2 + 12 + 4 unequal charges on the sphere S² with the Coulomb repulsion 1/r

18 classical particles lie on the unit sphere in ℝ³: 2 of kind A with charge q = 1, 12 of kind B with charge q = 3 and 4 of kind C with charge q = 10. A pair at chord distance r has the energy qq′ times 1/r. Enclose the lowest total energy E₀.

Bounds are rounded outwards (lower ones down, upper ones up). Unless stated otherwise, gaps come from the printed bounds, and shares of the gap are rounded so that they add up.

With t = x·y = 1 − r²/2, two unit charges have f(t) = 1/(2 − 2t)^(1/2). The zonal polynomials of S² are P₁ = t, P₂ = (3t² − 1)/2, P₃ = (5t³ − 3t)/2, P₄ = (35t⁴ − 30t² + 3)/8, … By the addition theorem, Σ_ij z_i z_j P_k(t_ij) ≥ 0 for any weights z.

First take z = q. Then any h = Σ c_k P_k ≤ f with c₁, c₂, … ≥ 0 gives E₀ ≥ [6084c₀ − 510h(1)]/2, as Σq = 78 and Σq² = 510. That is the Delsarte–Yudin problem for M = 1014/85 ≈ 11.929 equal particles. If their low multipoles vanished, a particle's partners would have Σ t^j = M⟨t^j⟩ − 1, with the uniform average ⟨t^j⟩, that is −1, 2.9765, −1, 1.3859, −1, … The best h of degree m touches f at the nodes t of their Gauss or Radau rule, with weights w, and proves 255 Σ w f. The table uses the unrounded t and w.
m | t (w) | f(t) | lower bound
1 | −0.091 (10.93) | 0.6768 | 1886
2 | −1 (2.65), 0.199 (8.28) | 0.5000, 0.7901 | 2006
3 | −0.641 (5.1), 0.389 (5.83) | 0.5520, 0.9045 | 2062.6
4 | −1 (0.99), −0.450 (4.96), 0.445 (4.98) | 0.5000, 0.5873, 0.9490 | 2074.5

A single h touches f at the same t for all pairs, whatever their charges. Instead give pairs of the kinds a and b their own h_ab = c_ab + Σ G_k[a, b] P_k ≤ f. If the matrices G_k are positive semidefinite, each multipole term T_k = ½ Σ_ij q_i q_j G_k[a_i, a_j] P_k(t_ij) is nonnegative, and E is a constant plus Σ_pairs qq′(f − h_ab) + Σ T_k. A certificate of degree 3, checked in interval arithmetic, is
h_AA = 0.82089 + 0.6055 P₁ + 0.3665 P₂ + 0.2367 P₃
h_AB = 0.82473 + 0.5807 P₁ + 0.3386 P₂ + 0.191 P₃
h_AC = 0.81826 + 0.5085 P₁ + 0.2517 P₂ + 0.0994 P₃
h_BB = 0.82515 + 0.5571 P₁ + 0.313 P₂ + 0.1543 P₃
h_BC = 0.81327 + 0.4878 P₁ + 0.2326 P₂ + 0.0802 P₃
h_CC = 0.79254 + 0.4272 P₁ + 0.1729 P₂ + 0.0418 P₃
The G_k pass an exact positivity test, with determinants 8.2×10⁻⁹, 1.3×10⁻⁹, 2.4×10⁻⁹. The constant is qq′c_ab for each pair, less ½q² Σ_k G_k[a, a] for each particle:
E₀ ≥ 1 × 0.82089 + 72 × 0.82473 + 80 × 0.81826 + 594 × 0.82515 + 1440 × 0.81327 + 600 × 0.79254 − 1 × 1.2087 − 54 × 1.0244 − 200 × 0.6419 = 2077.52785.

Semidefinite programs give the best certificates. The middle columns are the dual optimum's nearest shell with at least 0.05 partners, as t (partners), and are uncertified.
degree | A around A | A around B | A around C | B around B | B around C | C around C | lower bound | seconds
1 | 0.057 (1) | 0.031 (2) | −0.064 (2) | 0.005 (11) | −0.093 (12) | −0.2 (3) | 1889 | 0.07
2 | 0.406 (1) | 0.37 (1.59) | 0.237 (1.4) | 0.334 (8.98) | 0.193 (8.32) | 0.026 (2.67) | 2013.3 | 0.1
3 | 0.652 (1) | 0.608 (1.15) | 0.431 (0.85) | 0.561 (5.68) | 0.372 (6.49) | 0.14 (1.9) | 2077.6 | 0.1
5 | 0.832 (1) | 0.773 (0.56) | 0.528 (0.85) | 0.703 (3.37) | 0.438 (6.16) | 0.099 (1.6) | 2104.91 | 0.2
7 | 0.871 (1) | 0.799 (0.22) | 0.614 (1.09) | 0.709 (2.73) | 0.49 (6.03) | 0.191 (0.28) | 2109.938 | 0.3
12 | −0.775 (0.65) | 0.807 (0.3) | 0.626 (1.01) | 0.71 (2.59) | 0.491 (6.14) | 0.147 (0.2) | 2110.133 | 0.8
20 | −0.774 (0.61) | 0.807 (0.29) | 0.626 (1.02) | 0.71 (2.62) | 0.491 (6.11) | 0.138 (0.22) | 2110.138 | 1.3

The best of 800 numerical descents (point group D2d) has its nearest pairs in these ranges (up to four in a row).
pairs | t (partners) | energy of all such pairs
A around A | −1 (1) | 0.5000
A around B | 0.79 (0.33), 0.25 (0.67), −0.25 (0.67), −0.79 (0.33) | 59.6997
A around C | 0.63 (1), −0.63 (1) | 68.5423
B around B | 0.73 to 0.64 (2.67), 0.26 (0.33), 0.06 (1.33), −0.06 (1.33) | 465.9461
B around C | 0.52 to 0.48 (6), −0.02 (1), −0.18 (2), −0.83 (2) | 1147.9171
C around C | −0.21 (1), −0.39 (2) | 368.0265
So 2110.138 ≤ E₀ ≤ 2110.632. Relative to the correlation energy (the 676.4 saved over random positions), the gap is 5.3% with a single h of degree 4, and with matrices 33% at degree 1, 14% at 2, 4.9% at 3, 0.85% at 5, 0.10% at 7, 0.074% at 12 and 0.073% at 20.

From unrounded values, the last gap comes from f − h on BB pairs (26%), T₈ (16%), f − h on BC pairs (15%), T₇ (13%) and other terms, each no larger (30% in all). In the degree-20 certificate, the top eigenvectors of G₁, G₂, …, times the charges, weight a C 7.69, 5.72, 3.64, 1.67, 0.01, −1.15, −1.53, −1.48 times as much as an A, against the charge ratio 10.